Temple and Schur bounds for Cu₄Mn₂ as a ring of 6 with second-neighbour bonds

Sites 1, 2, 4, 5 are Cu²⁺ (s = 1/2); sites 3, 6 are Mn²⁺ (s = 5/2). H = Σ J Sᵢ·Sⱼ over 12 bonds (model values, cm⁻¹):
J = 20 on 1–6, 2–3, 3–4, 5–6
J = 10 on 1–2, 1–3, 1–5, 2–4, 2–6, 3–5, 4–5, 4–6
Bound E(S), the lowest energy of total spin S, and find the ground state's spin.

Bounds are rounded outwards (lower ones down, upper ones up), and the squared elements w and the terms of Schur's sum are rounded up. Errors and differences come from the printed numbers.

With S(…) summing spins, H is H₀ = 20 S₁·S₆ + 20 S₃·S₄ + 10 S(1,3,4,6)·S(2,5) plus V = 10 S₁·S₃ + 10 S₂·S₃ + 10 S₄·S₆ + 10 S₅·S₆. If S(1,6), S(3,4), S(1,3,4,6) and S(2,5) have spins a, b, c and d, H₀ has Kambe's levels ε = 10 a(a+1) + 10 b(b+1) − 5 c(c+1) − 5 d(d+1) + 5 S(S+1) − 190. Piece by piece,
  10 S₃·S(1,2) ≥ −10×1×(5/2 + 1) = −35
  10 S₆·S(4,5) ≥ −10×1×(5/2 + 1) = −35
So V ≥ −35 − 35 = −70.

By Weyl, a sector's nth level is at least its nth ε − 70; ρ is this bound for n = 2. Its first Kambe state has ⟨H⟩ = η ≥ E, where each bond of V adds J × projection factors × the dot product of the groups it joins. V's squared elements w to other states follow from 6j symbols, and only nonzero ones are listed. Temple gives E ≥ η − Σw/(ρ − η) if η < ρ. The Schur complement gives E ≥ L if L < ρ and Σ w/(ε − 70 − L) ≤ η − L.

S = 3, 16 multiplets: (a, b, c, d) = (2, 2, 4, 1) at ε = −120, (2, 2, 3, 1) at −80, (2, 2, 3, 0) at −70, (2, 3, 4, 1) at −60, …
  η = −120 + 10×(−1/6)×(7/6)×4 + 10×(1/2)×(7/12)×(−5) + 10×(−1/6)×(7/6)×4 + 10×(1/2)×(7/12)×(−5) = −2965/18, between −164.72223 and −164.72222, and ρ = −150.
  To (2, 2, 3, 0) at −70: w = (10 + 10)²×7/16 = 175
  To (2, 3, 4, 1) at −60: w = (4×10 + 3×10 + 28×10)²×25/10368 < 295.381
  To (3, 2, 4, 1) at −60: w = (28×10 + 4×10 + 3×10)²×25/10368 < 295.381
  To (2, 3, 3, 1) at −20: w = 10²×1/896 < 0.111608
  To (3, 2, 3, 1) at −20: w = 10²×1/896 < 0.111608
  To (2, 3, 3, 0) at −10: w = 10²×1/672 < 0.14881
  To (3, 2, 3, 0) at −10: w = 10²×1/672 < 0.14881
  To (3, 3, 4, 1) at 0: w = (10 + 10)²×55/1296 < 16.9754
  Temple: E ≥ −164.72223 − 783.258236/14.72222 ≥ −217.93, worse than Weyl's −190.
  Schur: L = −180.8 works, as 175/40.8 + 295.381/50.8 + 295.381/50.8 + 0.111608/90.8 + 0.111608/90.8 + 0.14881/100.8 + 0.14881/100.8 + 16.9754/110.8 ≤ 4.28922 + 5.81459 + 5.81459 + 0.00123 + 0.00123 + 0.00148 + 0.00148 + 0.15321 = 16.07703 ≤ 16.07777.

S = 2, 16 multiplets: (a, b, c, d) = (2, 2, 3, 1) at ε = −110, (2, 2, 2, 1) at −80, (2, 2, 2, 0) at −70, (2, 2, 1, 1) at −60, …
  η = −110 + 0 + 10×(1/2)×(7/12)×(−4) + 0 + 10×(1/2)×(7/12)×(−4) = −400/3, between −133.334 and −133.333, and ρ = −150.
  To (2, 2, 2, 0) at −70: w = (10 + 10)²×49/60 < 326.7
  To (2, 3, 3, 1) at −50: w = (10 + 10 + 7×10)²×1/24 = 337.5
  To (3, 2, 3, 1) at −50: w = (7×10 + 10 + 10)²×1/24 = 337.5
  To (2, 3, 2, 1) at −20: w = 10²×1/360 < 0.2778
  To (3, 2, 2, 1) at −20: w = 10²×1/360 < 0.2778
  To (2, 3, 2, 0) at −10: w = 10²×1/240 < 0.4167
  To (3, 2, 2, 0) at −10: w = 10²×1/240 < 0.4167
  To (3, 3, 3, 1) at 10: w = (10 + 10)²×5/48 < 41.67
  Temple fails, as η ≥ ρ.
  Schur: L = −163.34 works, as 326.7/23.34 + 337.5/43.34 + 337.5/43.34 + 0.2778/73.34 + 0.2778/73.34 + 0.4167/83.34 + 0.4167/83.34 + 41.67/103.34 ≤ 13.998 + 7.788 + 7.788 + 0.004 + 0.004 + 0.005 + 0.005 + 0.404 = 29.996 ≤ 30.006.

S = 1, 14 multiplets: (a, b, c, d) = (2, 2, 2, 1) at ε = −100, (2, 2, 1, 1) at −80, (2, 2, 0, 1) at −70, (2, 2, 1, 0) at −70, …
  η = −100 + 10×(−1/6)×(7/6)×(−3) + 10×(1/2)×(7/12)×(−3) + 10×(−1/6)×(7/6)×(−3) + 10×(1/2)×(7/12)×(−3) = −635/6, between −105.834 and −105.833, and ρ = −150.
  To (2, 2, 1, 0) at −70: w = (10 + 10)²×343/288 < 476.4
  To (2, 3, 2, 1) at −40: w = (2×10 + 3×10 + 14×10)²×1/144 < 250.7
  To (3, 2, 2, 1) at −40: w = (14×10 + 2×10 + 3×10)²×1/144 < 250.7
  To (2, 3, 1, 1) at −20: w = 10²×1/288 < 0.3473
  To (3, 2, 1, 1) at −20: w = 10²×1/288 < 0.3473
  To (2, 3, 1, 0) at −10: w = 10²×1/144 < 0.6945
  To (3, 2, 1, 0) at −10: w = 10²×1/144 < 0.6945
  To (3, 3, 2, 1) at 20: w = (10 + 10)²×1/6 < 66.67
  Temple fails, as η ≥ ρ.
  Schur: L = −153.46 works, as 476.4/13.46 + 250.7/43.46 + 250.7/43.46 + 0.3473/63.46 + 0.3473/63.46 + 0.6945/73.46 + 0.6945/73.46 + 66.67/103.46 ≤ 35.394 + 5.769 + 5.769 + 0.006 + 0.006 + 0.01 + 0.01 + 0.645 = 47.609 ≤ 47.626.

S = 4, 15 multiplets: (a, b, c, d) = (2, 2, 4, 1) at ε = −80, (2, 2, 4, 0) at −70, (2, 3, 5, 1) at −70, (3, 2, 5, 1) at −70, …
  η = −80 + 10×(−1/6)×(7/6)×4 + 10×(1/2)×(7/12)×(−1) + 10×(−1/6)×(7/6)×4 + 10×(1/2)×(7/12)×(−1) = −1825/18, between −101.389 and −101.388, and ρ = −140.
  To (2, 3, 5, 1) at −70: w = 10²×11/108 < 10.19
  To (3, 2, 5, 1) at −70: w = 10²×11/108 < 10.19
  To (2, 3, 4, 1) at −20: w = (20×10 + 3×10 + 140×10)²×1/10368 < 256.3
  To (3, 2, 4, 1) at −20: w = (140×10 + 20×10 + 3×10)²×1/10368 < 256.3
  To (2, 3, 4, 0) at −10: w = 10²×5/288 < 1.737
  To (3, 2, 4, 0) at −10: w = 10²×5/288 < 1.737
  To (2, 3, 3, 1) at 20: w = 10²×5/3456 < 0.1447
  To (3, 2, 3, 1) at 20: w = 10²×5/3456 < 0.1447
  To (3, 3, 4, 1) at 40: w = (10 + 10)²×55/1296 < 16.98
  Temple fails, as η ≥ ρ.
  Schur: L = −140.71 works, as 10.19/0.71 + 10.19/0.71 + 256.3/50.71 + 256.3/50.71 + 1.737/60.71 + 1.737/60.71 + 0.1447/90.71 + 0.1447/90.71 + 16.98/110.71 ≤ 14.353 + 14.353 + 5.055 + 5.055 + 0.029 + 0.029 + 0.002 + 0.002 + 0.154 = 39.032 ≤ 39.321.

Diagonalization certifies −173.2749 ≤ E(3) ≤ −173.2748. Errors from that upper end, relative to η − E ≈ −164.72222 + 173.2748 = 8.55258, with Schur and Ritz keeping the lowest Kambe states exactly:
  Weyl: ≥ −190 (196%)
  Temple: ≥ −217.93 (522%)
  1 to 2 states: ≥ −180.8 (88%), ≤ −164.72222 (100%)
  3 states: ≥ −178.34 (59%), ≤ −166.53 (79%)
  5 states: ≥ −173.83 (6.5%), ≤ −172.37 (11%)
  10 states: ≥ −173.49 (2.5%), ≤ −172.71 (6.6%)
  15 states: ≥ −173.2752 (<0.01%), ≤ −173.2739 (0.011%)
Second-order perturbation theory, −164.72222 − 175/50 − 295.381/60 − 295.381/60 − 0.111608/100 − 0.111608/100 − 0.14881/110 − 0.14881/110 − 16.9754/120 ≈ −178.21, is too low by 58% of η − E.

For other spins Weyl gives E(0) ≥ −160 from (2, 2, 1, 1), E(5) ≥ −100 from (2, 2, 4, 1), E(6) ≥ −30 from (2, 3, 5, 1), and no less for the rest. So S = 3 is lowest, by between −163.34 + 173.2748 = 9.9348 and −133.333 + 173.2749 = 39.9419 cm⁻¹.